The vorticity at which a superconducting disc nucleates in a non-uniform field

The linearized Ginzburg–Landau operator H = (−i∇ − A)² − 16r² acts on the continuum disc r < 1, with ∂ψ/∂r = 0 at r = 1. The field is B = 10 + 12r², so A_φ = 5r + 3r³. Which angular factor e^(imφ) has the lowest level E, and what is E?

Bounds are rounded outwards (lower ones down, upper ones up). Gaps come from the printed numbers.

The enclosed flux is Φ = 5r² + 3r⁴ quanta, and sector m has the potential (m − Φ)²/r² − 16r². Since 0 ≤ Φ ≤ 8, any m < 0 or m > 8 has a higher potential everywhere than the nearer of those two, and can't be lowest. Put x = r² and write the radial function as r^|m| f(x). For f > 0 obeying the boundary conditions, a sector's lowest level lies within the range of Hf/f (Barta). When its numerator and denominator are expanded in x^j(1 − x)^(n − j), with n the larger degree, Hf/f is a weighted mean of the ratios of their coefficients. Numerical solutions suggest separating the sectors at −2.1.

m = 5: Hf = −4x f″ − 24f′ − (50 + 21x − 30x² − 9x³)f, with f′(1) = −(5/2)f(1).
  f = 69 − 137x + 91x² + 6x³ − 41x⁴ + 22x⁵ − 4x⁶, f′ = −137 + 182x + 18x² − 164x³ + 110x⁴ − 24x⁵,
  Hf/f = (−162 + 305x − 179x² + 204x³ − 979x⁴ + 1816x⁵ − 1438x⁶ + 375x⁷ + 78x⁸ − 36x⁹)/(69 − 137x + 91x² + 6x³ − 41x⁴ + 22x⁵ − 4x⁶).
The ratios are −162/69 ≈ −2.35, −1153/484 ≈ −2.38, −3571/1479 ≈ −2.41, −6117/2603 ≈ −2.35, −6846/2928 ≈ −2.34, −5346/2196 ≈ −2.43, −2677/1103 ≈ −2.43, −824/359 ≈ −2.30, −164/69 ≈ −2.38, −16/6 ≈ −2.67, all below −2.1.

m = 0: Hf = −4x f″ − 4f′ + (9x + 30x² + 9x³)f, with f′(1) = 0.
  f = 1, f′ = 0,
  Hf/f = 9x + 30x² + 9x³.
The ratios are 0/1 ≈ 0.00, 9/3 ≈ 3.00, 48/3 ≈ 16.00, 48/1 ≈ 48.00, all above −2.1.

m = 1: Hf = −4x f″ − 8f′ − (10 − 3x − 30x² − 9x³)f, with f′(1) = −½f(1).
  f = 5 − 5x + 2x², f′ = −5 + 4x,
  Hf/f = (−10 + 17x + 115x² − 99x³ + 15x⁴ + 18x⁵)/(5 − 5x + 2x²).
The ratios are −10/5 ≈ −2.00, −33/20 ≈ −1.65, 83/32 ≈ 2.59, 248/26 ≈ 9.54, 180/11 ≈ 16.36, 56/2 ≈ 28.00, all above −2.1.

m = 2: Hf = −4x f″ − 12f′ − (20 + 3x − 30x² − 9x³)f, with f′(1) = −f(1).
  f = 6 − 10x + 6x² − x³, f′ = −10 + 12x − 3x²,
  Hf/f = (−10x + 150x² − 244x³ + 93x⁴ + 24x⁵ − 9x⁶)/(6 − 10x + 6x² − x³).
The ratios are 0/6 ≈ 0.00, −10/26 ≈ −0.38, 100/46 ≈ 2.17, 256/43 ≈ 5.95, 161/23 ≈ 7.00, 28/7 ≈ 4.00, 4/1 ≈ 4.00, all above −2.1.

m = 3: Hf = −4x f″ − 16f′ − (30 + 9x − 30x² − 9x³)f, with f′(1) = −(3/2)f(1).
  f = 15 − 29x + 23x² − 8x³ + x⁴, f′ = −29 + 46x − 24x² + 4x³,
  Hf/f = (14 − 185x + 597x² − 814x³ + 471x⁴ − 42x⁵ − 42x⁶ + 9x⁷)/(15 − 29x + 23x² − 8x³ + x⁴).
The ratios are 14/15 ≈ 0.93, −87/76 ≈ −1.14, −219/164 ≈ −1.34, −114/197 ≈ −0.58, −25/144 ≈ −0.17, −24/65 ≈ −0.37, 4/17 ≈ 0.24, 8/2 ≈ 4.00, all above −2.1.

m = 4: Hf = −4x f″ − 20f′ − (40 + 15x − 30x² − 9x³)f, with f′(1) = −2f(1).
  f = 47 − 90x + 58x² + 4x³ − 24x⁴ + 12x⁵ − 2x⁶, f′ = −90 + 116x + 12x² − 96x³ + 60x⁴ − 12x⁵,
  Hf/f = (−80 + 111x + 104x² − 235x³ − 330x⁴ + 1002x⁵ − 784x⁶ + 174x⁷ + 48x⁸ − 18x⁹)/(47 − 90x + 58x² + 4x³ − 24x⁴ + 12x⁵ − 2x⁶).
The ratios are −80/47 ≈ −1.702, −609/333 ≈ −1.829, −1888/1030 ≈ −1.833, −3119/1838 ≈ −1.697, −3420/2100 ≈ −1.629, −2843/1604 ≈ −1.772, −1640/824 ≈ −1.990, −579/276 ≈ −2.098, −112/55 ≈ −2.036, −8/5 ≈ −1.600, all above −2.1.

m = 6: Hf = −4x f″ − 28f′ − (60 + 27x − 30x² − 9x³)f, with f′(1) = −3f(1).
  f = 43 − 91x + 71x² − 17x³ − 6x⁴ + 3x⁵, f′ = −91 + 142x − 51x² − 24x³ + 15x⁴,
  Hf/f = (−32 − 245x + 1323x² − 2280x³ + 1470x⁴ + 111x⁵ − 414x⁶ + 36x⁷ + 27x⁸)/(43 − 91x + 71x² − 17x³ − 6x⁴ + 3x⁵).
The ratios are −32/43 ≈ −0.74, −501/253 ≈ −1.98, −1288/638 ≈ −2.02, −1279/906 ≈ −1.41, −900/799 ≈ −1.13, −716/452 ≈ −1.58, −257/161 ≈ −1.60, −12/33 ≈ −0.36, −4/3 ≈ −1.33, all above −2.1.

m = 7: Hf = −4x f″ − 32f′ − (70 + 33x − 30x² − 9x³)f, with f′(1) = −(7/2)f(1).
  f = 36 − 81x + 71x² − 28x³ + 4x⁴, f′ = −81 + 142x − 84x² + 16x³,
  Hf/f = (72 − 630x + 2143x² − 3193x³ + 2045x⁴ − 333x⁵ − 132x⁶ + 36x⁷)/(36 − 81x + 71x² − 28x³ + 4x⁴).
The ratios are 72/36 ≈ 2.00, −126/171 ≈ −0.74, −125/341 ≈ −0.37, 592/372 ≈ 1.59, 623/242 ≈ 2.57, 136/95 ≈ 1.43, 4/21 ≈ 0.19, 8/2 ≈ 4.00, all above −2.1.

m = 8: Hf = −4x f″ − 36f′ − (80 + 39x − 30x² − 9x³)f, with f′(1) = −4f(1).
  f = 22 − 48x + 37x² − 10x³, f′ = −48 + 74x − 30x²,
  Hf/f = (−32 + 22x + 892x² − 1885x³ + 1068x⁴ + 33x⁵ − 90x⁶)/(22 − 48x + 37x² − 10x³).
The ratios are −32/22 ≈ −1.45, −170/84 ≈ −2.02, 522/127 ≈ 4.11, 1263/98 ≈ 12.89, 505/42 ≈ 12.02, 0/10 ≈ 0.00, 8/1 ≈ 8.00, all above −2.1.

So the ground state has m = 5. Polynomials fitted to flatten Hf/f about the numerical energies, checked exactly, for it and for m = 4, which lies about 0.578 higher:
degree | E ≥ | E ≤ | m = 4 level ≥ | ≤ | E's gap/splitting | seconds
3 | −3.3 | −1.5 | −2.5 | −1.2 | 3.1 | 0.01
4 | −3.0 | −1.8 | −2.33 | −1.33 | 2.1 | 0.02
6 | −2.4278 | −2.4202 | −1.8491 | −1.8434 | 0.013 | 0.02
8 | −2.42428 | −2.42384 | −1.84643 | −1.84608 | 7.6e-4 | 0.04
11 | −2.42406214 | −2.42406174 | −1.84625445 | −1.84625415 | 6.9e-7 | 0.05

The candidate sectors' lowest levels are about 8.884 (m = 0), 6.636 (m = 1), 3.378 (m = 2), 0.246 (m = 3), −1.846 (m = 4), −2.424 (m = 5), −1.250 (m = 6), 1.800 (m = 7) and 6.799 (m = 8). The commutator bound H ≥ B − 16r² would claim 6, which is false here: it omits a boundary term.

The lowest sector as B is scaled:
factor | m | lower | upper
0.3 | 1 | −7.9602 | −7.9601
0.55 | 2 | −6.1785 | −6.1784
0.85 | 4 | −3.8043 | −3.8042
1 | 5 | −2.4241 | −2.4240
1.1 | 5 | −1.3412 | −1.3411